Lowest level of a polyomino of 19 squares with free and hard walls

· · A · · · ·
· · B · · · ·
· · C D E F ·
· G H I J K L
M N O P · · ·
Q R S · · · ·

In the union of these 19 unit squares, a particle has the energy ∫|∇ψ|² + ∮αψ², so that ∂ψ/∂n + αψ = 0 on the boundary. Here α = ∞ (hard, ψ = 0) along the top of DEF and the top of L; and α = 0 (free, or Neumann) on every other wall. Bound the lowest eigenvalue λ, in the continuum. Which shared edges matter most to the lower bound?

Bounds are rounded outwards (lower ones down, upper ones up). Gaps and losses come from the printed bounds.

Along a straight run of squares, the energy per unit probability is at least the lowest level of an interval with the same length and end coefficients.

direction | runs | length | α at the ends | level ≥
along x | A, B | 1 | 0, 0 | 0
along x | CDEF, MNOP | 4 | 0, 0 | 0
along x | GHIJKL | 6 | 0, 0 | 0
along x | QRS | 3 | 0, 0 | 0
along y | ABCHOS | 6 | 0, 0 | 0
along y | DIP | 3 | 0, ∞ | 0.2741
along y | EJ, FK | 2 | 0, ∞ | 0.6168
along y | GNR | 3 | 0, 0 | 0
along y | L | 1 | 0, ∞ | 2.4674
along y | MQ | 2 | 0, 0 | 0

No square's two runs are cheaper than A's, so slicing gives only λ ≥ 0.

From above, try a piecewise bilinear ψ with these corner values:

 ·  ·  3  3  ·  ·  ·  ·
 ·  ·  2  3  ·  ·  ·  ·
 ·  ·  4  0  0  0  0  ·
 · 15 10  7  4  2  0  0
19 17 14 11  8  3  1  0
20 19 17 14 12  ·  ·  ·
20 19 18 17  ·  ·  ·  ·

Summed over A to S, ∫|∇ψ|² = (4 + 40 + 328 + 204 + 64 + 16 + 154 + 150 + 150 + 120 + 30 + 4 + 28 + 76 + 108 + 112 + 6 + 16 + 52)/6 = 277 and ∫ψ² = (274 + 196 + 1156 + 372 + 112 + 16 + 7132 + 4044 + 2100 + 708 + 96 + 4 + 12670 + 10138 + 7110 + 4612 + 13692 + 11998 + 9826)/36 = 2396. So λ ≤ 277/2396 ≤ 0.1157.

Hersch's method gives each shared edge its own number p, and adds p∫ψ² over that edge to the energy on one side and −p∫ψ² on the other, which changes nothing in total. Each square then separates into intervals with these Robin coefficients at their ends (α at walls), and λ is at least the lowest square's level. The table gives each interval's two coefficients and its ground state, with rounded constants and coordinates measured within the square, and adds up the exact levels, each rounded down.

square | x ends: ground state | y ends: ground state | level ≥
A | (0, 0): 1 | (0.09, 0): cos(0.296(1−y)) | 0.0873
B | (0, 0): 1 | (0.19, −0.09): cos(0.283y − 0.59) | 0.0802
C | (0, 1.05): cos(0.876x) | (−0.44, −0.19): cosh(0.827(1−y) − 0.23) | 0.7668 − 0.6839 = 0.0829
D | (−1.05, 0.58): cosh(1.12(1−x) + 0.57) | (−0.5, ∞): sin(1.17(1−y)) | −1.2619 + 1.3585 = 0.0966
E | (−0.58, 0.8): sinh(0.477(1−x) + 0.69) | (−0.89, ∞): sin(0.568(1−y)) | −0.2276 + 0.3228 = 0.0952
F | (−0.8, 0): cosh(1.03(1−x)) | (−0.58, ∞): sin(1.08(1−y)) | −1.0659 + 1.1592 = 0.0933
G | (0, 0.29): cos(0.514x) | (−0.17, 0): cosh(0.424(1−y)) | 0.2640 − 0.1801 = 0.0839
H | (−0.29, 0.29): exp(−0.29x) | (−0.18, 0.44): cos(0.408y + 0.42) | −0.0841 + 0.1662 = 0.0821
I | (−0.29, 0.77): sin(0.470(1−x) + 0.55) | (−0.43, 0.5): sinh(0.376(1−y) + 0.98) | 0.2208 − 0.1418 = 0.0790
J | (−0.77, 0.78): sinh(0.767(1−x) + 2.4) | (0, 0.89): cos(0.824y) | −0.5888 + 0.6788 = 0.0900
K | (−0.78, 1.41): sinh(0.624(1−x) + 0.48) | (0, 0.58): cos(0.695y) | −0.3900 + 0.4833 = 0.0933
L | (−1.41, 0): cosh(1.54(1−x)) | (0, ∞): cos(πy/2) | −2.3857 + 2.4674 = 0.0817
M | (0, 0.12): cos(0.340x) | (−0.03, 0): cosh(0.174(1−y)) | 0.1153 − 0.0304 = 0.0849
N | (−0.12, 0.12): exp(−0.12x) | (−0.06, 0.17): cos(0.310y + 0.19) | −0.0144 + 0.0962 = 0.0818
O | (−0.12, 0.27): cos(0.335x + 0.34) | (−0.18, 0.18): exp(−0.18y) | 0.1119 − 0.0324 = 0.0795
P | (−0.27, 0): cosh(0.544(1−x)) | (0, 0.43): cos(0.612y) | −0.2962 + 0.3748 = 0.0786
Q | (0, 0.05): cos(0.222x) | (0, 0.03): cos(0.172y) | 0.0491 + 0.0297 = 0.0788
R | (−0.05, 0.08): cos(0.160x + 0.30) | (0, 0.06): cos(0.243y) | 0.0257 + 0.0588 = 0.0845
S | (−0.08, 0): cosh(0.287(1−x)) | (0, 0.18): cos(0.412y) | −0.0822 + 0.1697 = 0.0875

Hence λ ≥ 0.0786, set by P. Subdividing tightens this. Each row below uses the optimal p on its grid for the lower bound, and Rayleigh–Ritz with piecewise biquadratic functions for the upper one. Graded parts grow as 1:3:5:… from both ends.

parts per side | numbers p | functions | lower | upper | gap/upper | time
1 | 25 | 93 | 0.0829 | 0.1026 | 19% | 10 ms
2 equal | 126 | 339 | 0.0884 | 0.1004 | 12% | 20 ms
4 graded | 556 | 1287 | 0.0934 | 0.0984 | 5.1% | 60 ms
8 graded | 2328 | 5007 | 0.0956 | 0.0977 | 2.1% | 0.3 s
16 graded | 9520 | 19743 | 0.09654 | 0.09735 | 0.83% | 1.3 s

The undivided squares give 0.0829 with optimal p. Here one edge at a time is held at p = 0, a plain Neumann cut, and the others are re-optimized.

edge | size of its best p | λ ≥ | loss
A–B | 0.09 | 0 | 0.0829
B–C | 0.19 | 0 | 0.0829
C–D | 1.06 | 0.0540 | 0.0289
I–P | 0.43 | 0.0672 | 0.0157
I–J | 0.78 | 0.0675 | 0.0154
C–H | 0.44 | 0.0677 | 0.0152
G–H | 0.29 | 0.0702 | 0.0127
O–P | 0.27 | 0.0724 | 0.0105
O–S | 0.18 | 0.0755 | 0.0074
G–N | 0.17 | 0.0763 | 0.0066
D–I | 0.50 | 0.0777 | 0.0052
M–N | 0.12 | 0.0785 | 0.0044
E–J | 0.90 | 0.0785 | 0.0044
H–I | 0.28 | 0.0786 | 0.0043

No other edge costs more than the last row. The largest p, 1.41 at K–L, isn't the most needed: its two squares hold 0.1% of the best trial state, and those of A–B hold 2.5%.